Keeping one direction of a positive remainder for a cosine potential between two walls

(a) A particle on 0 < θ < π, with ψ = 0 at both ends, has H = −d²/dθ² + V with V = −cos θ + 2 cos 2θ (ħ²/2m = 1). E₀ is its lowest energy. Compare V with a solvable potential, then improve that bound by the Cauchy–Schwarz inequality.
(b) As in (a), with V = −4 cos θ + 2 cos 2θ.
(c) As in (a), with V = −6 cos θ + 2 cos 2θ.

Bounds are rounded outwards (lower ones down, upper ones up). Percentages come from the rounded numbers as printed.

(a) Writing ψ = f(θ) sin θ turns H into −∇² + V on f, where ∇²f = f″ + 2f′ cot θ, with weight sin²θ, and V gains the constant 1. With c = cos θ ∈ [−1, 1] and the constant 1 included, V = 4c² − c − 1.

Without V, H₀ has the levels n(n + 2), with φ = 1 at energy e₀ = 0 and a gap Δ = 3 above it. The remainder P = V + 17/16 is nonnegative,
  V + 17/16 = 4c² − c + 1/16 = 4(c − 1/8)² ≥ 0
and dropping it gives E₀ ≥ −17/16.

Keep instead P ≥ |Pφ⟩⟨Pφ|/⟨P⟩ and H₀ ≥ e₀ + Δ(1 − |φ⟩⟨φ|). Their sum exceeds e₀ by at least the lower eigenvalue δ of a 2 × 2 matrix on the span of φ and Pφ, with trace Δ + ⟨P²⟩/⟨P⟩ and determinant Δ⟨P⟩. Averaging over the normalized measure, ⟨cⁿ⁺²⟩/⟨cⁿ⟩ = (n + 1)/(n + 4) and odd moments vanish, so ⟨c²⟩ = 1/4 and ⟨c⁴⟩ = 1/8. Then
  ⟨P⟩ = ⟨4c² − c + 1/16⟩ = 1 + 1/16 = 17/16
  ⟨P²⟩ = ⟨16c⁴ − 8c³ + 3c²/2 − c/8 + 1/256⟩ = 2 + 3/8 + 1/256 = 609/256
  trace = 3 + (609/256)/(17/16) = 1425/272 and determinant = 51/16
so E₀ ≥ −17/16 + δ = −17/16 + 1425/544 − √((1425/544)² − 51/16) > −0.360. From above, φ itself gives E₀ ≤ −17/16 + 17/16 = 0.

Take f = 1 + c/4 − c²/2, so that f′ = (c − 1/4) sin θ. With ⟨c⁶⟩ = 5/64 as well,
  norm = ⟨c⁴/4 − c³/4 − 15c²/16 + c/2 + 1⟩ = 1/32 − 15/64 + 1 = 51/64
  kinetic = ⟨−c⁴ + c³/2 + 15c²/16 − c/2 + 1/16⟩ = −1/8 + 15/64 + 1/16 = 11/64
  potential = ⟨c⁶ − 5c⁵/4 − 15c⁴/4 + 51c³/16 + 71c²/16 − 3c/2 − 1⟩ = 5/64 − 15/32 + 71/64 − 1 = −9/32
and E₀ ≤ (11/64 − 9/32)/(51/64) = −7/51 < −0.137.

So −0.360 ≤ E₀ ≤ −0.137, a gap of 12% of the zero-point energy (1.90). Numerically (uncertified) E₀ ≈ −0.1592. On the same scale the lower bounds −1.063 and −0.360 miss it by 48% and 11%, and the upper bounds 0.000 and −0.137 by 8.4% and 1.2%. The projection recovers 78% of what dropping P lost.

(b) With c = cos θ ∈ [−1, 1] and the constant 1 included, V = 4c² − 4c − 1.

Without V, H₀ has the levels n(n + 2), with φ = 1 at energy e₀ = 0 and a gap Δ = 3 above it. The remainder P = V + 2 is nonnegative,
  V + 2 = 4c² − 4c + 1 = 4(c − 1/2)² ≥ 0
and dropping it gives E₀ ≥ −2.

Averaging over the normalized measure, ⟨cⁿ⁺²⟩/⟨cⁿ⟩ = (n + 1)/(n + 4) and odd moments vanish, so ⟨c²⟩ = 1/4 and ⟨c⁴⟩ = 1/8. Then
  ⟨P⟩ = ⟨4c² − 4c + 1⟩ = 1 + 1 = 2
  ⟨P²⟩ = ⟨16c⁴ − 32c³ + 24c² − 8c + 1⟩ = 2 + 6 + 1 = 9
  trace = 3 + 9/2 = 15/2 and determinant = 6
so E₀ ≥ −2 + δ = −2 + 15/4 − √((15/4)² − 6) = 7/4 − √129/4 > −1.090. From above, φ itself gives E₀ ≤ −2 + 2 = 0.

Take f = 1 + c, so that f′ = −sin θ. With the same moments,
  norm = ⟨c² + 2c + 1⟩ = 1/4 + 1 = 5/4
  kinetic = ⟨−c² + 1⟩ = −1/4 + 1 = 3/4
  potential = ⟨4c⁴ + 4c³ − 5c² − 6c − 1⟩ = 1/2 − 5/4 − 1 = −7/4
and E₀ ≤ (3/4 − 7/4)/(5/4) = −4/5 = −0.8.

So −1.090 ≤ E₀ ≤ −0.800, a gap of 13% of the zero-point energy (2.16). Numerically (uncertified) E₀ ≈ −0.8416. On the same scale the lower bounds −2.000 and −1.090 miss it by 54% and 12%, and the upper bounds 0.000 and −0.800 by 39% and 1.9%. The projection recovers 79% of what dropping P lost.

(c) With c = cos θ ∈ [−1, 1] and the constant 1 included, V = 4c² − 6c − 1.

Without V, H₀ has the levels n(n + 2), with φ = 1 at energy e₀ = 0 and a gap Δ = 3 above it. The remainder P = V + 13/4 is nonnegative,
  V + 13/4 = 4c² − 6c + 9/4 = 4(c − 3/4)² ≥ 0
and dropping it gives E₀ ≥ −13/4.

Averaging over the normalized measure, ⟨cⁿ⁺²⟩/⟨cⁿ⟩ = (n + 1)/(n + 4) and odd moments vanish, so ⟨c²⟩ = 1/4 and ⟨c⁴⟩ = 1/8. Then
  ⟨P⟩ = ⟨4c² − 6c + 9/4⟩ = 1 + 9/4 = 13/4
  ⟨P²⟩ = ⟨16c⁴ − 48c³ + 54c² − 27c + 81/16⟩ = 2 + 27/2 + 81/16 = 329/16
  trace = 3 + (329/16)/(13/4) = 485/52 and determinant = 39/4
so E₀ ≥ −13/4 + δ = −13/4 + 485/104 − √((485/104)² − 39/4) > −2.06. From above, φ itself gives E₀ ≤ −13/4 + 13/4 = 0.

Take f = 1 + c + c²/2, so that f′ = (−c − 1) sin θ. With ⟨c⁶⟩ = 5/64 as well,
  norm = ⟨c⁴/4 + c³ + 2c² + 2c + 1⟩ = 1/32 + 1/2 + 1 = 49/32
  kinetic = ⟨−c⁴ − 2c³ + 2c + 1⟩ = −1/8 + 1 = 7/8
  potential = ⟨c⁶ + 5c⁵/2 + 7c⁴/4 − 5c³ − 10c² − 8c − 1⟩ = 5/64 + 7/32 − 5/2 − 1 = −205/64
and E₀ ≤ (7/8 − 205/64)/(49/32) = −149/98 < −1.52.

So −2.06 ≤ E₀ ≤ −1.52, a gap of 21% of the zero-point energy (2.61). Numerically (uncertified) E₀ ≈ −1.643. On the same scale the lower bounds −3.25 and −2.06 miss it by 62% and 16%, and the upper bounds 0.00 and −1.52 by 63% and 4.7%. The projection recovers 74% of what dropping P lost. Temple's inequality can't use this φ and this gap, because ⟨P⟩ ≥ Δ.